A one-dimensional cluster A₂BC with contact forces

The real line holds two bosons A of mass 1, one particle B of mass 9 and a fixed centre C. H = Σpᵢ²/2mᵢ + Σgᵢⱼδ(xᵢ − xⱼ) over six pairs (ħ = 1), where g(AA) = 2, g(AB) = −2, g(AC) = 0 and g(BC) = −1. Is A₂BC stable, and where is the bottom E of its spectrum?

Decimal bounds, including those on the margin of stability, are rounded outwards (lower ones down, upper ones up). Percentages come from the printed bounds.

A pair of reduced mass μ has the cusp exp(−κ|x|), with κ = −μg: κ(AA) = −2 × 1/2 = −1, κ(AB) = 2 × 9/10 = 9/5, κ(AC) = 0 × 1 = 0 and κ(BC) = 1 × 9 = 9. So AB is bound at −½ × 9/5 × 2 = −9/5 and BC is bound at −½ × 9 × 1 = −9/2.

Share each particle's kinetic energy equally among its attractive pairs (one for A, three for B), which then have reduced masses μ(AB) = 27/28 and μ(BC) = 27. Dropping the AA repulsion leaves E ≥ −Σμg²/2 = −243/14 ≥ −17.3572.

Barta: E is at least the least Hψ/ψ of any positive ψ. The product ψ of the six cusps cancels every δ, and decays in each gap at the rate a = Σκ of the pairs spanning it. With vᵢ = −∂ᵢ ln ψ/mᵢ, the six orderings up to reflection have
ordering | a | v | Hψ/ψ = −Σ½mv² | probability
AABC | 4/5, 18/5, 9 | −4/5, −14/5, −3/5, 0 | −8/25 − 98/25 − 81/50 = −293/50 | 0.1538
AACB | 4/5, 18/5, 63/5 | −4/5, −14/5, 0, 7/5 | −8/25 − 98/25 − 441/50 = −653/50 | 0.1099
ABAC | 4/5, 49/5, 9 | −4/5, −1, 4/5, 0 | −8/25 − 9/2 − 8/25 = −257/50 | 0.0565
ABCA | 4/5, 49/5, 4/5 | −4/5, −1, 0, 4/5 | −8/25 − 9/2 − 8/25 = −257/50 | 0.6358
ACAB | 4/5, 49/5, 63/5 | −4/5, 0, −14/5, 7/5 | −8/25 − 98/25 − 441/50 = −653/50 | 0.0404
BAAC | 63/5, 49/5, 9 | −7/5, 14/5, 4/5, 0 | −441/50 − 98/25 − 8/25 = −653/50 | 0.0036
The least value, in AACB, ACAB and BAAC, proves E ≥ −653/50 = −13.0600. The probabilities go as 1/Πa, and averaging with their unrounded values gives E ≤ −841/130 ≤ −6.4692.

The v need not be a gradient. Squaring ∂ᵢ + mᵢvᵢ proves E ≥ −max Σ½mv² whenever the separation speeds of two neighbours, before and after their exchange, add up to at least −2g: −4 for AA, 4 for AB, 0 for AC and 2 for BC. The centre C keeps v = 0. The optimum rounds to this, with v reversed and negated in mirror images.
ordering | v | Σ½mv²
AABC | −0.49, −2.49, −0.95, 0 | 7.28135
AACB | −0.1, −2.1, 0, 1.05 | 7.17125
ABAC | −1.53, −1.06, 1.4, 0 | 7.20665
ABCA | −1.86, −1, 0, 1.4 | 7.2098
ACAB | −0.65, 0, −2.1, 1.04 | 7.28345
BAAC | −0.88, 2.65, 0.65, 0 | 7.2073
In ABCA, for instance, AB has 0.86 + 3.14 = 4 with BACA, BC has 1 + 1 = 2 with ACBA and CA has 1.4 − 1.4 = 0 with ABAC. Hence E ≥ −7.28345.

For an upper bound, let the rate in a gap depend freely on the two groups that it separates: a = 1.2 for A–ABC, 11.6 for B–A₂C, 9.6 for C–A₂B, 3.4 for A₂–BC and 10.2 for AB–AC.
ordering | probability | v | Σ½mv² | contacts Σga
AABC | 0.1946 | −1.2, −2.2, −31/45, 0 | 5.276 | 2.4 − 6.8 − 9.6 = −14
AACB | 0.1611 | −1.2, −2.2, 0, 58/45 | 10.62 | 2.4 − 11.6 = −9.2
ABAC | 0.0649 | −1.2, −1, 0.6, 0 | 5.400 | −2.4 − 20.4 = −22.8
ABCA | 0.5190 | −1.2, −1, 0, 1.2 | 5.940 | −2.4 − 10.2 = −12.6
ACAB | 0.0537 | −1.2, 0, −1.4, 58/45 | 9.176 | −23.2
BAAC | 0.0067 | −58/45, 1.4, 0.6, 0 | 8.636 | −23.2 + 20.4 = −2.8
The unrounded entries give E ≤ −6.7693, and sums of 3, 8 and 24 such functions, with identical particles told apart and then symmetrized, give −6.8703, −6.9119 and −6.9302 (1.5 s).

Against E ≤ −6.9302, relative gaps are 150% for shared kinetic energy, 88% for Barta and 4.2% for the unrounded v, whose bound is −7.2206 (20 ms). Dropping the AA repulsion lowers that to −8.371. Uncertified, the optimum's multipliers (and the trial state) give probability 0.389 (0.481) to ABCA, 0.255 (0.198) to AACB and 0.211 (0.193) to AABC, the trial state's three likeliest orderings, while ⟨δ⟩ is 0.19 (0.42) for AA, 1.44 (1.41) for AB, 1.16 (1.23) for AC and 9.06 (9.06) for BC.

The same bound on the fragments gives thresholds of at least −6.4367 for A + ABC, −9/2 for A₂ + BC, at least −2.5855 for C + A₂B, −9/5 for AB + AC and 0 for B + A₂C. So A₂BC is stable, by at least 0.4935, or about 7.1% of |E|.